A donor with 31 nuclei, in a field

An electron spin 1/2 has H = 200 Sᶻ + Σ A S·I (model values, MHz) with 1 × ⁷⁵As (I = 3/2, A = 40), 2 × ²⁹Si (I = 1/2, A = 24), 4 × ²⁹Si (I = 1/2, A = 12) and 24 × ²⁹Si (I = 1/2, A = 6). Bound the lowest energy E at M = Sᶻ + Σ Iᶻ = −7, 0 and 9.

Bounds are rounded outwards (lower ones down, upper ones up), and the pieces' minima and the coefficients in Hψ/ψ are rounded down. Gains and percentages come from the printed bounds.

A star of bonds has no sign problem, so by Perron–Frobenius each group's total spin K is maximal in the lowest state, K = (3/2, 1, 2, 12). Give each a piece A S·K + βSᶻ − μm, with m = Sᶻ + Kᶻ. These sum to H − μM if Σβ = 200 + 3μ, and then E ≥ μM + the sum of their minima. Their lower Breit–Rabi levels are −A/4 − μm − ½√(A²(K+½)² + 2Aβm + β²), or AK/2 ± β/2 − μm in the stretched states m = ±(K+½). With μ = 0, β = (107, 60, 33, 0) gives E ≥ −91.255 − 45.800 − 31.183 − 39.000 = −207.238 at every M.

Barta's bound is E ≥ min Hψ/ψ for any ψ > 0, with the off-diagonal elements made negative. View a group as 2K qubits with n up, and take ψ = Π zⁿ. To the diagonal energy, flip-flops add −Σ|A|z(2K − n)/2 with the electron up, and −Σ|A|n/(2z) with it down.

M = −7. The basis state Sᶻ = −1/2, Kᶻ = (3/2, 1, 2, −11) gives E ≤ −(200 + 40×3/2 + 24×1 + 12×2 − 6×11)/2 = −121. With μ = −4.3 the minima are:
  A = 40, β = 29, at m = 1: −10 + 4.3 − ½√(80² + 2320 + 29²) ≥ −54.591
  A = 24, β = 22, at m = 1/2: −6 + 2.15 − ½√(36² + 528 + 22²) ≥ −27.871
  A = 12, β = 30.1, at m = −1/2: −3 − 2.15 − ½√(30² − 361.2 + 30.1²) ≥ −24.156
  A = 6, β = 106, at m = −17/2: −1.5 − 36.55 − ½√(75² − 10812 + 106²) ≥ −76.938
So E ≥ −54.591 − 27.871 − 24.156 − 76.938 + 30.1 = −153.456. With z = (1.86, 1.86, 1.86, 0.481), Hψ/ψ is at least:
  electron up, Σn = 9: −225.512 + 57.2n₁ + 34.32n₂ + 17.16n₃ + 4.443n₄, least at (0, 0, 0, 9): −185.525
  electron down, Σn = 10: −10 − 30.753n₁ − 18.452n₂ − 9.226n₃ − 9.238n₄, least at (3, 2, 0, 5): −185.353
So E ≥ −185.525 by Barta. Diagonalizing 120 states certifies [−132.56, −132.55], with ⟨Kᶻ⟩ ≈ (1.22, 0.75, 0.77, −9.33).

M = 0. The basis state Sᶻ = −1/2, Kᶻ = (3/2, 1, 2, −4) gives E ≤ −(200 + 40×3/2 + 24×1 + 12×2 − 6×4)/2 = −142. With μ = −2.9 the minima are:
  A = 40, β = 40, at m = 1: −10 + 2.9 − ½√(80² + 3200 + 40²) ≥ −60.016
  A = 24, β = 27, at m = 1/2: −6 + 1.45 − ½√(36² + 648 + 27²) ≥ −30.401
  A = 12, β = 20.3, at m = 1/2: −3 + 1.45 − ½√(30² + 243.6 + 20.3²) ≥ −21.272
  A = 6, β = 104, at m = −7/2: −1.5 − 10.15 − ½√(75² − 4368 + 104²) ≥ −66.589
So E ≥ −60.016 − 30.401 − 21.272 − 66.589 = −178.278. With z = (2, 2, 2, 2), Hψ/ψ is at least:
  electron up, Σn = 16: −350 + 60n₁ + 36n₂ + 18n₃ + 9n₄, least at (0, 0, 0, 16): −206
  electron down, Σn = 17: −10 − 30n₁ − 18n₂ − 9n₃ − 4.5n₄, least at (3, 2, 4, 8): −208
So E ≥ −208 by Barta. Diagonalizing 120 states certifies [−156.19, −156.18], with ⟨Kᶻ⟩ ≈ (1.29, 0.83, 1.37, −3.06).

M = 9. The basis state Sᶻ = −1/2, Kᶻ = (3/2, 1, 2, 5) gives E ≤ −(200 + 40×3/2 + 24×1 + 12×2 + 6×5)/2 = −169. With μ = −1.8 the minima are:
  A = 40, β = 63, at m = 1: −10 + 1.8 − ½√(80² + 5040 + 63²) ≥ −70.267
  A = 24, β = 38, at m = 1/2: −6 + 0.9 − ½√(36² + 912 + 38²) ≥ −35.316
  A = 12, β = 18, at m = 3/2: −3 + 2.7 − ½√(30² + 648 + 18²) ≥ −21.934
  A = 6, β = 75.6, at m = 11/2: −1.5 + 9.9 − ½√(75² + 4989.6 + 75.6²) ≥ −55.495
So E ≥ −70.267 − 35.316 − 21.934 − 55.495 − 16.2 = −199.212. With z = (2.67, 2.67, 4.19, 9.38), Hψ/ψ is at least:
  electron up, Σn = 25: −990.2 + 73.4n₁ + 44.04n₂ + 31.14n₃ + 31.14n₄, least at (0, 0, 4, 21): −211.7
  electron down, Σn = 26: −10 − 27.491n₁ − 16.495n₂ − 7.432n₃ − 3.32n₄, least at (3, 2, 4, 17): −211.631
So E ≥ −211.7 by Barta. Diagonalizing 115 states certifies [−179.574, −179.573], with ⟨Kᶻ⟩ ≈ (1.40, 0.93, 1.76, 5.37).

Each bound's distance from the upper end of E's enclosure, relative to that end's gain below the basis state. The last two bounds optimize a log ψ that is quadratic in the n's:
M | gain | pieces | Barta | quadratic, lower | quadratic, upper
−7 | 11.55 | 181% | 459% | −136.23 (32%) | −132.35 (1.7%)
0 | 14.18 | 156% | 365% | −160.17 (28%) | −156.07 (0.78%)
9 | 10.573 | 186% | 304% | −182.70 (30%) | −179.520 (0.50%)